Electron capture from C⁵⁺ (n = 2) into Al¹²⁺ (n = 4)

An electron in ℝ³ has H = −½Δ − 13/r_A − 6/r_B in atomic units, with A and B fixed R apart. In ξ = (r_A+r_B)/R and η = (r_B−r_A)/R, the level 4fπ of AlC¹⁸⁺ has axial angular momentum m = 1, no node in ξ and 2 nodes in η, and 5gπ has one more in η (the names are those of the united atom). How close do their energies E come for 6 ≤ R ≤ 10?

Bounds are rounded outwards (lower ones down, upper ones up). Percentages and the tables' bounds on the gap come from the printed numbers.

A's n = 4 parabolic state with n₁ = 0, n₂ = 2 has E ≈ −169/32 − 6/R − 72/(13R²) − 432/(169R³), and B's n = 2 state with n₂ = 0 has E ≈ −9/2 − 13/R + 13/(6R³). To order 1/R these uncertified curves meet at 7/(25/32) = 8.96, and with all their terms at 7.98. Their combinations have 2 + 0 = 2 or 3 nodes in η.

With E = −2p²/R², 2r_Ar_B(H−E) is the sum of X = −∂(ξ²−1)∂ + 1/(ξ²−1) + p²(ξ²−1) − 19Rξ on ξ > 1 and Y = −∂(1−η²)∂ + 1/(1−η²) + p²(1−η²) − 7Rη on |η| < 1. Both levels use X's lowest eigenvalue α, with Y's third or fourth β. Those never coincide, so 4fπ and 5gπ can't cross. As α + β grows with p and vanishes at a level, the level is above a trial energy exactly when α + β > 0 there. On Laguerre and Legendre series, X and Y are diagonal plus a sum of squares. Dropping the squares beyond a cut gives exact floors under α and β, and zeroing the coefficients beyond it gives ceilings.
At R = 7.99136 and p = 13.98488, 4fπ has α ≤ −105.34650 and β ≤ 105.34645, so α + β ≤ −0.00005, and 5gπ has α ≥ −105.34651 and β ≥ 105.34656, so α + β ≥ 0.00005. In Y, 195.6(1−η²) − 55.94η crests at η = −0.14 with the value 199.6, 94.3 above 4fπ's β ≈ 105.3, so the electron has to tunnel from B to A.

At 7.99136, cuts at N Laguerre and L Legendre terms give:
N | L | 4fπ | 5gπ | apart by at least | time
2 | 15 | [−6.185, −6.124] | [−6.136, −6.115] | overlap | 8 ms
2 | 17 | [−6.136, −6.124] | [−6.134, −6.124] | overlap | 9 ms
3 | 19 | [−6.12511, −6.12499] | [−6.12502, −6.12498] | overlap | 10 ms
3 | 21 | [−6.125020, −6.125002] | [−6.125010, −6.124994] | overlap | 10 ms
4 | 21 | [−6.1250053, −6.1250039] | [−6.1249964, −6.1249953] | 0.0000075 | 9 ms
4 | 24 | [−6.12500412, −6.12500410] | [−6.12499549, −6.12499547] | 0.00000861 | 10 ms

From 6 to 10 the two trade places. The last column has each one's probability (uncertified) of being on B's side of the crest in Y's potential.
R | 4fπ | 5gπ | gap ≤ | on B
6 | [−6.67, −6.66] | [−6.46, −6.45] | 0.22 | >0.99, <0.01
7.9911 | [−6.125054, −6.125053] | [−6.125030, −6.125029] | 2.5×10⁻⁵ | 0.97, 0.03
7.9913 | [−6.1250145, −6.1250144] | [−6.1250045, −6.1250044] | 1.1×10⁻⁵ | 0.75, 0.25
7.99136 | [−6.125004105, −6.125004104] | [−6.124995479, −6.124995478] | 8.63×10⁻⁶ | 0.49, 0.51
7.99145 | [−6.124992, −6.124991] | [−6.124980, −6.124979] | 1.3×10⁻⁵ | 0.17, 0.83
7.9916 | [−6.124973, −6.124972] | [−6.124951, −6.124950] | 2.3×10⁻⁵ | 0.04, 0.96
10 | [−5.94, −5.93] | [−5.80, −5.79] | 0.15 | <0.01, >0.99

A table says nothing between its rows, but the product RE falls as R grows, by the virial theorem. So on a stretch [x, y] the gap is at least (y × 5gπ's floor at y − x × 4fπ's ceiling at x)/y. For instance,
on [9.79, 10], (9.79×5.95 − 10×5.8)/10 ≥ 0.0250;
on [9.6, 9.79], (9.6×5.96 − 9.79×5.83)/9.79 ≥ 0.0143;
on [9.43, 9.6], (9.43×5.98 − 9.6×5.86)/9.6 ≥ 0.0141;
on [7.9913606, 7.9913653], (7.9913606×6.125004 − 7.9913653×6.1249947)/7.9913653 ≥ 5.69×10⁻⁶;
on [7.9913559, 7.9913606], (7.9913559×6.1250047 − 7.9913606×6.1249954)/7.9913606 ≥ 5.69×10⁻⁶;
on [7.9913511, 7.9913559], (7.9913511×6.1250055 − 7.9913559×6.1249962)/7.9913559 ≥ 5.62×10⁻⁶;
on [6.12, 6.31], (6.12×6.62 − 6.31×6.39)/6.31 ≥ 0.0306;
on [6, 6.12], (6×6.66 − 6.12×6.43)/6.12 ≥ 0.0994.
221 stretches prove a gap of at least 5.00×10⁻⁶, 318 stretches (4.4 s) prove 8.00×10⁻⁶, and 507 stretches (6.5 s) prove 8.50×10⁻⁶. So the least gap is in [8.50×10⁻⁶, 8.63×10⁻⁶], which fixes it to 1.5%; its top end is 0.00019% of C⁵⁺'s n = 2 binding energy.

The slopes of the two series differ by 7/R² − 11.1/R³ − 14.2/R⁴ = 0.0844 at R = 7.99. With that, Landau–Zener theory (no bound) gives even odds of capture in one passage at the radial speed π(8.63×10⁻⁶)²/(2 ln 2 × 0.0844) = 2.0×10⁻⁹.